Quantum bond vibrations in an acyclic C₁₃H₁₅⁺ skeleton

In a Su–Schrieffer–Heeger model without Coulomb terms, 12 π electrons in all, each of spin ½, move on 13 carbon atoms, bonded along 1–2–3–4–5–6–7–8–9, 2–13, 3–12, 4–11, 5–10. The one-electron matrix h has −t on each of the 12 bonds, and each t is the coordinate of its own untruncated oscillator, with the potential (t − 1)²/κ and the quantum ω. In units of an unstrained bond's hopping, κ = 1 and ω = 0.2. Enclose the ground energy E, counted from the free oscillators' zero-point energy.

Bounds are rounded outwards (lower ones down, upper ones up), and both terms of a bond's energy are rounded so as to lower it. The tables' gaps come from the printed numbers.

At t = 1, det(x + h) = x(x − 1)(x + 1)(x¹⁰ − 11x⁸ + 40x⁶ − 54x⁴ + 20x² − 2). The occupied Hückel levels are −2.240, −1.821, −1.471, −1.000, −0.581, −0.406, which before rounding give −15.037. A Lewis structure that doubles 2–13, 3–12, 4–11, 5–10, 6–7, 8–9, at t = 2, gives E ≤ −6·3 = −18.

At any geometry the electrons' energy is at least −tr|X| − μ, with X = h − μ, and tr|X| ≤ tr(A + XA⁻¹X)/2 for every matrix A > 0. That is quadratic in the t's, so H lies above a set of softened harmonic oscillators. For μ = 0 and a diagonal A, each atom adds −A/2. A bond gains −ct², with c the mean of 1/A on its two atoms, and its ground energy is −c/(1 − κc) + (ω/2)(√(1 − κc) − 1).
A = 2.4, as in McClelland's bound, gives E ≥ −13·1.2 − 12(0.7143 + 0.0237) = −24.456. Better, take A = 1.8 on the six atoms with one bond, 2.5 on the three atoms with two bonds and 2.9 on the four atoms with three bonds:
one bond of type 1–2: c = 43/90, 1 − κc = 47/90, energy −0.9149 − 0.0278
five bonds of type 1–3: c = 235/522, 1 − κc = 287/522, energy −0.8189 − 0.0259
two bonds of type 2–2: c = 2/5, 1 − κc = 3/5, energy −0.6667 − 0.0226
one bond of type 2–3: c = 54/145, 1 − κc = 91/145, energy −0.5935 − 0.0208
three bonds of type 3–3: c = 10/29, 1 − κc = 19/29, energy −0.5264 − 0.0191
So E ≥ −(6·1.8 + 3·2.5 + 4·2.9)/2 − 1·0.9427 − 5·0.8448 − 2·0.6893 − 1·0.6143 − 3·0.5455 = −23.7461.

From above, relaxing the bonds to t = 1 + κp, with p the bond order, moves the levels to −3.40, −2.93, −2.46, −1.86, −1.30, −1.01, at an elastic cost of 5.529. From the unrounded levels, that determinant gives E ≤ −20.408, and mixing in states with one phonon and one electron–hole pair gives E ≤ −20.487 (30 ms). The unrounded levels' HOMO–LUMO gap goes from 0.406 to 1.014. The tables give upper minus lower bound relative to the upper bound's gain over Hückel, here 5.450. The choice A = |X|, with μ at the Fermi level, makes the inequality exact at one geometry. At the relaxed one its diagonal is 1.40, 2.63, 2.48, 2.49, 2.51, 2.12, 2.15, 2.28, 1.81, 1.70, 1.73, 1.75, 1.40. The first two rows are worked above, and the last bound is a separate certificate with a full matrix A.
A | E ≥ | gap
a number | −24.456 | 73%
by number of bonds | −23.7461 | 60%
|X| with every t ≈ 1.62 | no bound: the oscillators are unstable | undefined
|X| at the relaxed geometry | no bound: the oscillators are unstable | undefined
optimized (50 ms) | −20.919 | 7.9%

The optimized A leaves frequencies of 0.22, 0.44, 0.49, 0.53, 0.58, 0.60, 0.68, 0.70, 0.75, 0.76, 0.79, 0.80 times ω. Against the determinant it loses 0.511, 8.6% of that in the potential's minimum and 91.4% in zero-point energy, while the phonon admixture gains 0.079. Uncertified:
bonds | Hückel p | relaxed t | mean t in the lower bound
1–2, 2–13 | 0.66 | 1.68 | 1.66
2–3 | 0.35 | 1.27 | 1.28
3–4 | 0.39 | 1.29 | 1.31
3–12 | 0.85 | 1.91 | 1.88
4–5 | 0.37 | 1.29 | 1.30
4–11 | 0.84 | 1.91 | 1.87
5–6 | 0.45 | 1.33 | 1.36
5–10 | 0.81 | 1.89 | 1.84
6–7 | 0.80 | 1.89 | 1.83
7–8 | 0.48 | 1.35 | 1.38
8–9 | 0.87 | 1.94 | 1.90

one change | range of relaxed t | E ≥, relaxed A | E ≥, optimized A | E ≤ | gap
ω = 0.03 | as above | unstable | −20.497 | −20.421 | 1.4%
ω = 0.3 | as above | unstable | −21.146 | −20.522 | 11%
ω = 0.5 | as above | unstable | −21.576 | −20.586 | 18%
ω = 1 | as above | unstable | −22.565 | −20.718 | 33%
κ = 0.1 | 1.03 to 1.09 | −15.633 | −15.631 | −15.570 | 11%
κ = 0.2 | 1.07 to 1.18 | −16.226 | −16.221 | −16.106 | 11%
κ = 0.3 | 1.10 to 1.27 | −16.817 | −16.809 | −16.644 | 10%
κ = 1.2 | 1.31 to 2.13 | unstable | −22.101 | −21.605 | 7.6%
κ = 1.5 | 1.36 to 2.43 | unstable | −23.884 | −23.297 | 7.1%